Is AlOH linear or bent?

Let ρ be the departure of the Al–O–H angle of AlOH from 180°, in radians, and model the bend as motion in a whole plane with radius ρ. In cm⁻¹,

H = −21.5∇² + V, V = −226ρ² + 438ρ⁴ + 40ρ⁶.

V was fitted to CCSD(T)/def2-TZVPP energies along a relaxed scan to ρ = 1.4 (rms error 1 cm⁻¹), and K = 21.5 comes from the mass-weighted length of that path's inner part; the rounded numbers define H. Its levels E(n, ℓ) have n radial nodes and angular momentum ℓ. Bound γ = 1 − 4[E(0,1) − E(0,0)]/[E(1,0) − E(0,0)], which is −1 for a harmonic linear molecule and +1 for a rigidly bent one. All claims are about this model, not about experiment.

Bounds, including derived ones, are rounded outwards (lower ones down, upper ones up). Slacks come from the printed numbers.

V is lowest, −28.5, at an angle of 151.4°. Put t = ρ². The uncertainty relation in sector ℓ is ⟨−∇²⟩⟨t⟩ ≥ (ℓ + 1)², so a line under V(t) gives a bound. V exceeds its tangent at t = b by (438 + 80b + 40t)(t − b)². For ℓ = 0, b = 0.4 gives −75.20 + 2√(21.5·143.6), so E(0,0) ≥ 35. For ℓ = 1, b = 0.55 gives −145.81 + 4√(21.5·292.1), so E(0,1) ≥ 171. For ℓ = 2, b = 0.7 gives −242.06 + 6√(21.5·446), so E(0,2) ≥ 345.

From above, the radial function ρ^p exp(−kt) has ⟨tʲ⟩ = (p + 1)…(p + j)/(2k)ʲ and kinetic energy 2Kk(1 + ℓ²/p), or 2Kk at ℓ = 0. For ℓ = 0, p = 0 and k = 1.86 give kinetic energy 79.98 and ⟨V⟩ = −60.75 + 63.30 + 4.66, so E(0,0) ≤ 87.2. For ℓ = 1, p = 1 and k = 2.24 give kinetic energy 192.64 and ⟨V⟩ = −100.89 + 130.94 + 10.68, so E(0,1) ≤ 233.4. For ℓ = 2, p = 3 and k = 3.26 give kinetic energy 327.09 and ⟨V⟩ = −138.65 + 206.07 + 17.32, so E(0,2) ≤ 411.9.

Barta's bound, the least local energy Hψ/ψ of a nodeless radial function, can follow the shape of V. The function exp(−8.179t)(1 + 0.233t)^31 has local energy

(82.216 + 23.1831t + 57.5113t² − 80.4892t³ + 42.4186t⁴ + 2.17156t⁵)/(1 + 0.233t)²,

which dips to 80.823 at t = 0.27. The table gives its minimum, checked by Sturm's theorem, and each bound's slack, which is its distance to the opposite bound in the last row of the final table, relative to the zero-point energy 109.9.

ℓ | Barta's function | bound | slack | slack of the tangent | slack from above
0 | exp(−8.179t)(1 + 0.233t)^31 | 80.82 | 0.48% | 42% | 5.3%
1 | ρ exp(−10.4987t)(1 + 0.153t)^60 | 225.45 | 0.30% | 50% | 6.9%
2 | ρ² exp(−10.335t)(1 + 0.146t)^60 | 406.2 | 1.2% | 57% | 4.0%

E(1,0) has a node, so Barta's bound does not reach it. Write V = −4366.96 + 2862.8ρ² + (646 + 40ρ²)(ρ² − 2.6)², and replace the square of R = ρ² − 2.6 by RPR ≤ R², where P projects on N states of the oscillator in front (and likewise for ρR, with ρ times those states), as Bazley and Fox do. That lowers every level and leaves a finite matrix. With Ritz values from above, in N + 2 states:

N | E(0,0) | E(0,1) | E(0,2) | E(1,0) | γ | time
2 | [−1861, 84] | [−1372, 229] | [−884, 411] | [−894, 491] | no bound | 10 ms
4 | [60, 82] | [224.7, 225.8] | [407.32, 407.50] | [110, 460] | [−23, 0] | 10 ms
6 | [81.3425, 81.3508] | [225.766, 225.780] | [407.479, 407.492] | [459.55, 459.74] | [−0.5277, −0.5265] | 20 ms
8 | [81.350736, 81.350740] | [225.77959, 225.77962] | [407.49162, 407.49168] | [459.73081, 459.73107] | [−0.526813, −0.526811] | 20 ms

So in this model AlOH is quasi-linear, on the linear side. Its ground level lies above the barrier to linearity, by about 81.4 cm⁻¹. E(1,0) − E(0,2), which is zero for an oscillator, lies in [52.239, 52.240].

Gaps and ratios use the printed bounds unless stated. Intermediate decimals and uncertified values are each rounded from full precision. The verdict uses the row N = 8.